A particle in a wavy disc with the harmonics 3 and 6

A hard wall follows (0.6ρ cos t, ρ sin t), with ρ = 1 + 0.05 cos 3t − 0.05 cos 6t. Bound the lowest eigenvalue λ of the continuum −∇² inside.

Bounds, including those on the sums u and v, are rounded outwards (lower ones down, upper ones up). Percentages come from the printed bounds.

The area is 0.6015π, so Faber–Krahn gives λ ≥ 9.614. In polar coordinates, these two sums solve −∇²ψ = k²ψ exactly, for k = 3.27 and 3.37:

u = J₀(3.27r) + 0.07 J₁(3.27r) cos θ − 0.77 J₂(3.27r) cos 2θ + 0.23 J₃(3.27r) cos 3θ − 0.92 J₄(3.27r) cos 4θ − 0.04 J₅(3.27r) cos 5θ − 11 J₆(3.27r) cos 6θ
v = J₀(3.37r) + 0.09 J₁(3.37r) cos θ − 0.73 J₂(3.37r) cos 2θ + 0.26 J₃(3.37r) cos 3θ − 0.88 J₄(3.37r) cos 4θ − 0.37 J₅(3.37r) cos 5θ − 8.2 J₆(3.37r) cos 6θ

Along the part of the wall that symmetry doesn't repeat, with each term rounded to four decimals and left out if that gives zero:

t | r, θ | u on the wall | v on the wall
0° | 0.600, 0.0° | 0.2458 + 0.0405 − 0.2651 + 0.0283 − 0.0292 − 0.0003 − 0.0119 = 0.0081 | 0.2112 + 0.0518 − 0.2611 + 0.0344 − 0.0311 − 0.0027 − 0.0105 = −0.0080
15° | 0.657, 24.1° | 0.1389 + 0.0360 − 0.1978 + 0.0108 + 0.0044 + 0.0002 + 0.0162 = 0.0087 | 0.1022 + 0.0455 − 0.1939 + 0.0131 + 0.0047 + 0.0021 + 0.0143 = −0.0120
30° | 0.757, 43.9° | −0.0363 + 0.0254 − 0.0131 − 0.0325 + 0.0655 + 0.0006 + 0.0051 = 0.0147 | −0.0737 + 0.0314 − 0.0127 − 0.0391 + 0.0693 + 0.0061 + 0.0045 = −0.0142
45° | 0.795, 59.0° | −0.0974 + 0.0169 + 0.1664 − 0.0541 + 0.0431 − 0.0004 − 0.0576 = 0.0169 | −0.1339 + 0.0207 + 0.1607 − 0.0650 + 0.0455 − 0.0042 − 0.0506 = −0.0268
60° | 0.825, 70.9° | −0.1413 + 0.0101 + 0.2839 − 0.0491 − 0.0204 − 0.0011 − 0.0294 = 0.0527 | −0.1767 + 0.0123 + 0.2732 − 0.0589 − 0.0215 − 0.0114 − 0.0258 = −0.0088
75° | 0.944, 80.9° | −0.2878 + 0.0034 + 0.3556 − 0.0343 − 0.1062 − 0.0014 + 0.0839 = 0.0132 | −0.3150 + 0.0038 + 0.3357 − 0.0407 − 0.1110 − 0.0145 + 0.0733 = −0.0684
90° | 1.050, 90.0° | −0.3701 + 0.3591 − 0.1787 + 0.2537 = 0.0640 | −0.3851 + 0.3311 − 0.1851 + 0.2204 = −0.0187
105° | 1.013, 99.1° | −0.3470 − 0.0024 + 0.3489 + 0.0382 − 0.1302 + 0.0019 + 0.1216 = 0.0310 | −0.3667 − 0.0025 + 0.3247 + 0.0449 − 0.1352 + 0.0193 + 0.1058 = −0.0097
120° | 0.917, 109.1° | −0.2590 − 0.0078 + 0.2941 + 0.0597 − 0.0284 + 0.0017 − 0.0520 = 0.0083 | −0.2886 − 0.0090 + 0.2789 + 0.0710 − 0.0298 + 0.0179 − 0.0455 = −0.0051
135° | 0.854, 121.0° | −0.1817 − 0.0149 + 0.1729 + 0.0623 + 0.0542 + 0.0005 − 0.0847 = 0.0086 | −0.2157 − 0.0178 + 0.1656 + 0.0745 + 0.0569 + 0.0057 − 0.0743 = −0.0051
150° | 0.757, 136.1° | −0.0363 − 0.0254 − 0.0131 + 0.0325 + 0.0655 − 0.0006 + 0.0051 = 0.0277 | −0.0737 − 0.0314 − 0.0127 + 0.0391 + 0.0693 − 0.0061 + 0.0045 = −0.0110
165° | 0.612, 155.9° | 0.2226 − 0.0369 − 0.1816 − 0.0091 + 0.0034 − 0.0001 + 0.0108 = 0.0091 | 0.1875 − 0.0470 − 0.1787 − 0.0111 + 0.0036 − 0.0015 + 0.0096 = −0.0376
180° | 0.540, 180.0° | 0.3599 − 0.0406 − 0.2293 − 0.0216 − 0.0199 + 0.0002 − 0.0065 = 0.0422 | 0.3285 − 0.0524 − 0.2270 − 0.0264 − 0.0212 + 0.0017 − 0.0057 = −0.0025

A fine grid with a bound on the second derivative proves u ≥ 0.0050 and v ≤ −0.0025 on the whole wall. As v(0) = 1, a nodal domain of v lies inside, so λ ≤ 3.37² = 11.3569. If u were negative somewhere inside, that nodal domain would have the level 3.27², and so by Faber–Krahn an area of at least 0.5408π. For r ≤ 0.3, |Jₘ(x)| ≤ (x/2)ᵐ/m! gives u ≥ J₀(0.981) − 0.134 > 0. The remaining area 0.5115π is too small. So u is positive, and by Barta λ ≥ 3.27² = 10.6929. Linear programs for the coefficients, which must leave a margin for the gaps in the grid, give:

highest order | lower | upper | gap/upper | time
0 | 5.2 | 19.9 | 74% | 0.2 s
1 | 5.2 | 17.8 | 71% | 0.4 s
2 | 9.7 | 12.7 | 24% | 0.3 s
4 | 9.9 | 12.0 | 18% | 0.3 s
7 | 10.81 | 11.28 | 4.2% | 0.6 s
11 | 10.87 | 11.22 | 3.1% | 1.0 s
17 | 10.98 | 11.10 | 1.1% | 1.6 s

The best lower bound, 10.98, beats Faber–Krahn by 14%.